The scattering length of the finite-range potential 1/r + 4r in the s wave, bounded by its Born series

In the continuum in three dimensions, H = −∇² + g v(r) (ħ = 1, mass ½), with v(r) = 1/r + 4r for r < 1 and v = 0 beyond. At zero energy and ℓ = 0 the radial function R approaches 1 − a/r. How tightly do N Born terms confine a at g = 6 and g = −0.5, and what changes with ℓ = 1?

Bounds are rounded outwards (lower ones down, upper ones up), as is the limit on the eigenvalues x, but coefficients in formulas go to the nearest. Percentages, except shares of μ, come from the printed numbers.

Expand R = Σ(−g)ⁿfₙ from the free solution f₀ = 1. Later orders are bounded and solve −fₙ₊₁″ − 2fₙ₊₁′/r = v fₙ with fₙ₊₁′(1) = −fₙ₊₁(1). Then a = m₀g − m₁g² + m₂g³ − …, with mₙ = fₙ₊₁(1).

v f₀ = 1/r + 4r
f₁ = 7/3 − r/2 − r³/3
m₀ = 3/2 = 1.5
v f₁ = 7/(3r) − 1/2 + 28r/3 − 7r²/3 − 4r⁴/3
f₂ = 79/18 − 7r/6 + r²/12 − 7r³/9 + 7r⁴/60 + 2r⁶/63
m₁ = 281/105 ≈ 2.676190
v f₂ = 79/(18r) − 7/6 + 635r/36 − 49r²/9 + 9r³/20 − 28r⁴/9 + 157r⁵/315 + 8r⁷/63
f₃ = 1583803/198450 − 79r/36 + 7r²/36 − 635r³/432 + 49r⁴/180 − 3r⁵/200 + 2r⁶/27 − 157r⁷/17640 − 4r⁹/2835
m₂ = 3479/720 ≈ 4.831944
v f₃ = 1583803/(198450r) − 79/36 + 12747599r/396900 − 4427r²/432 + 21r³/20 − 31831r⁴/5400 + 157r⁵/135 − 6077r⁶/88200 + 8r⁷/27 − 1469r⁸/39690 − 16r¹⁰/2835
f₄ = 3930407/272160 − 1583803r/396900 + 79r²/216 − 12747599r³/4762800 + 4427r⁴/8640 − 7r⁵/200 + 31831r⁶/226800 − 157r⁷/7560 + 6077r⁸/6350400 − 4r⁹/1215 + 1469r¹⁰/4365900 + 4r¹²/110565
m₃ = 28330831/3243240 ≈ 8.735348
m₄ ≈ 15.79444, m₅ ≈ 28.55856, m₆ ≈ 51.63800

These are moments of a positive measure μ on the eigenvalues x of the Birman–Schwinger kernel K = √v (−∇²)⁻¹ √v, and a = ∫ g dμ/(1 + gx). Here Tr K = 7/3 ≈ 2.3333 and Tr K² = 10/3 ≈ 3.3333, which exceeds each x², so 0 < x < 1/0.54. For g > −0.54, Jensen's inequality for dμ shows that (3g/2)/(1 + 562g/315) is below a for repulsion and above it for attraction. For x dμ it gives a ≤ 3g/2 − (281g²/105)/(1 + 24353g/13488). For (1 − 0.54x)dμ, whose mean is (m₁ − 0.54m₂)/(m₀ − 0.54m₁) = 5623/4608, it gives a ≥ (49152g/305585)/(1 + 5623g/4608) + (818451g/611170)/(1 + 50g/27). With m₀m₂ − m₁² = 30313/352800, m₀m₃ − m₁m₂ = 309583/1801800 and m₁m₃ − m₂² ≈ 0.029769, the two-point Gauss rule sharpens the first formula to (3g/2 + 0.323396g²)/(1 + 1.99972g + 0.346466g²). Decimals are shown rounded, while these formulas, the Born sums and the bounds use unrounded ones. The tables use such rules for N moments, fixing nodes at the ends of the range as needed (Radau, Lobatto), and gaps are relative to a as found by direct integration.

At g = 6 the series diverges, its radius being below m₀/m₁ ≈ 0.5605:
N | Born sum | lower | upper | gap
1 | 9.000 | 0.743 | 9.00 | 1020%
2 | −87.34 | 0.768 | 1.046 | 34%
3 | 956.4 | 0.779 | 0.859 | 9.8%
4 | −10360 | 0.8104 | 0.850 | 4.9%
5 | 112500 | 0.8106 | 0.81330 | 0.33%
6 | −1220000 | 0.812468 | 0.81320 | 0.090%
7 | 1.324×10⁷ | 0.812472 | 0.8125227 | 0.0062%
Direct integration (uncertified) gives 0.8125139, so the upper bound has 95% of the slack at N = 4. The hard sphere's a ≤ 1 beats the upper bound up to N = 2.

At g = −0.5 the sector has no bound state, since 0.5 < 0.54:
N | Born sum | lower | upper | gap
1 | −0.7500 | −10.13 | −0.75 | 122%
2 | −1.419 | −9.79 | −6.94 | 37%
3 | −2.023 | −9.25 | −7.630 | 21%
4 | −2.569 | −8.32 | −7.7131 | 7.9%
5 | −3.063 | −7.728 | −7.714248 | 0.18%
6 | −3.509 | −7.71478 | −7.71428914 | 0.0064%
Direct integration (uncertified) gives −7.71428950, so the four-term sum misses by 67% and the Gauss rule by 0.015%.

With ℓ = 1, R approaches r − a/r², R/r = Σ(−g)ⁿfₙ, f₀ = 1 and −fₙ₊₁″ − 4fₙ₊₁′/r = v fₙ with fₙ₊₁′(1) = −3fₙ₊₁(1):
v f₀ = 1/r + 4r
f₁ = 7/9 − r/4 − 2r³/9
m₀ = 11/36 ≈ 0.3055556
v f₁ = 7/(9r) − 1/4 + 28r/9 − 11r²/9 − 8r⁴/9
f₂ = 89/216 − 7r/36 + r²/40 − 14r³/81 + 11r⁴/252 + 4r⁶/243
m₁ = 2209/17010 ≈ 0.1298648
v f₂ = 89/(216r) − 7/36 + 1807r/1080 − 77r²/81 + 181r³/1260 − 56r⁴/81 + 325r⁵/1701 + 16r⁷/243
f₃ = 12495017/64297800 − 89r/864 + 7r²/360 − 1807r³/19440 + 11r⁴/324 − 181r⁵/50400 + 28r⁶/2187 − 65r⁷/23814 − 4r⁹/6561
m₂ = 2521/43740 ≈ 0.05763603
m₃ = 581047/22517352
Now Tr K = 7/9 ≈ 0.77778 and Tr K² = 71/324 ≈ 0.21914, so 0 < x < 1/2.1. For g > −2.1, (70756g/938115)/(1 + 9011g/33516) + 0.230132g/(1 + 10g/21) ≤ a ≤ 11g/36 − (2209g²/17010)/(1 + 17647g/39762). At g = 6 that is 0.531 ≤ a ≤ 0.557, around the integrated 0.54349, a gap of 4.8% instead of 9.8%. The Gauss rule (11g/36 + 0.0338538g²)/(1 + 0.535806g + 0.0390971g²) gives a ≥ 0.54284. Numerically, the largest x is 1/2.228 instead of 1/0.5531, and its share of μ 93% instead of 99%.